A four-state model of the dipole moment μ_z of vinylene carbonate, bounded by hand

Vinylene carbonate, C₃H₂O₃, is the planar ring O–C(O)–O–CH–CH, numbered 1 to 5 in that order, with O6 on C2. The ring atoms lie on a circle in the yz plane, with z pointing from its centre to C2 and numbers increasing from +z towards +y, and outside bonds are radial. Its bonds, and their symmetric copies, are O1–C2 = 1.37, O3–C4 = 1.36, C4–C5 = 1.35, C2–O6 = 1.19 and C–H = 1.09 Å. Take the Coulomb Hamiltonian Ĥ of 8 π electrons (36 more are frozen) in 6 orbitals: π₁² π₂² π₃² π₄² of Hartree–Fock (RHF) in cc-pVDZ, and the 2 virtual π combinations closest to the STO-3G space. A is the dipole moment μ_z, Σqz over all charges q, about the centre of nuclear charge (in D).

Keep only the RHF determinant Φ and the normalized parts π₄² → π₅² of ĤΦ, π₄ → π₆ of AΦ and π₃² → π₆² of ĤΦ. In that order, rounding defines a finite model. With rows separated by semicolons, the energy above Φ's, in 0.01 Eh, is
H = [0, 11, 0, 10; 11, 69, 3, 0; 0, 3, 41, 6; 10, 0, 6, 103],
and A = −4.994 + 0.1B, with
B = [0, 0, 29, 0; 0, 46, 0, 0; 29, 0, −83, 0; 0, 0, 0, 10].
Enclose ⟨B⟩ in the lowest eigenvector ψ of H, whose eigenvalue is E₀. Bounds are rounded outwards.

The bounds on s² and 2sΔ, and the second proof's energy U, are rounded up before they are used. Widths and the percentage come from the printed numbers.

Without its first row and column, H has Gershgorin discs that start at 69 − 3 = 66, 41 − 3 − 6 = 32 and 103 − 6 = 97. By interlacing, its second eigenvalue is at least β = 32. The discs of B give −112 ≤ B ≤ 46. A trial vector with mean energy U and variance σ² is within an angle of ψ whose sine s obeys s² ≤ σ²/(σ² + (β − U)²). If B has mean b and variance Δ² in it, splitting ψ along and across it gives b − 2sΔ − s²(b + 112) ≤ ⟨B⟩ ≤ b + 2sΔ + s²(46 − b).

Φ itself has U = b = 0, σ² = 11² + 10² = 221 and Δ² = 29² = 841. So s² ≤ 221/(221 + 32²) ≈ 0.178, 2sΔ ≤ 24.5, and ⟨B⟩ lies in [−45, 33].

First-order perturbation theory gives (1, −11/69, 0/41, −10/103), and 20 times that rounds to v = (20, −3, 0, −2). Then v·v = 413, Hv = (−53, 13, −21, −6) and Bv = (0, −138, 580, −20), so U = −1087/413 ≈ −2.63196, σ² = 3455/413 − U² ≈ 1.4384, b = 454/413 ≈ 1.099 and Δ² = 355844/413 − b² ≈ 860.4. So s² ≤ 1.4384/(1.4384 + 34.632²) ≈ 0.00120, 2sΔ ≤ 2.04, and ⟨B⟩ lies in [−1.1, 3.2].

Correcting each entry but the first by its residual over H_ii − U gives (20, −3 − 5.1/71.6, 21/43.6, −2 + 11.3/105.6), and 5 times that rounds to v = (100, −15, 2, −9). Then v·v = 10310, Hv = (−255, 71, −17, 85) and Bv = (58, −690, 2734, −90), so U = −27364/10310 ≈ −2.654122, σ² = 77580/10310 − U² ≈ 0.48037, b = 22428/10310 ≈ 2.175 and Δ² = 7962320/10310 − b² ≈ 767.6. So s² ≤ 0.48037/(0.48037 + 34.654²) ≈ 0.000400, 2sΔ ≤ 1.11, and ⟨B⟩ lies in [1.0, 3.4].

A second proof needs no gap. If H + λB − L is positive, its mean in ψ gives λ⟨B⟩ ≥ L − E₀ ≥ L − U, with U = −2.6541 from the last v. Each L is just under the lowest eigenvalue of H + λB, found numerically, at the best of 12 round λ of each sign. For λ = 0.02 and L = −2.6179 that matrix is [2.6179, 11, 0.58, 10; 11, 72.5379, 3, 0; 0.58, 3, 41.9579, 6; 10, 0, 6, 105.8179]. Eliminating from the last row up, exactly but shown rounded, leaves [1.67288, 11, 0.01299; 11, 72.5379, 3; 0.01299, 3, 41.61769], then [1.67288, 10.99906; 10.99906, 72.32165], and finally 1.67288 − 10.99906²/72.32165 ≈ 8×10⁻⁵. All pivots are positive, so ⟨B⟩ ≥ (−2.6179 + 2.6541)/0.02 = 1.81.

For λ = −0.02 and L = −2.715 that matrix is [2.715, 11, −0.58, 10; 11, 70.795, 3, 0; −0.58, 3, 45.375, 6; 10, 0, 6, 105.515]. Eliminating from the last row up, exactly but shown rounded, leaves [1.76727, 11, −1.14864; 11, 70.795, 3; −1.14864, 3, 45.03382], then [1.73797, 11.07652; 11.07652, 70.59515], and finally 1.73797 − 11.07652²/70.59515 ≈ 4×10⁻⁵. All pivots are positive, so ⟨B⟩ ≤ (−2.715 + 2.6541)/(−0.02) = 3.045.

The second proof's interval is 1.8 times narrower than the overlap of the first's intervals. Together they put ⟨B⟩ in [1.81, 3.045], and this model's ⟨A⟩ in [−4.813, −4.6895] D. Diagonalization (uncertified) gives E₀ = −2.6595, a second eigenvalue of 40.2 against β = 32, and ⟨B⟩ = 2.442, of whose size the width is 51%. With all ¹A₁ states of these orbitals, ⟨A⟩ would be −4.66; the bounds cover neither the truncation nor the rounding.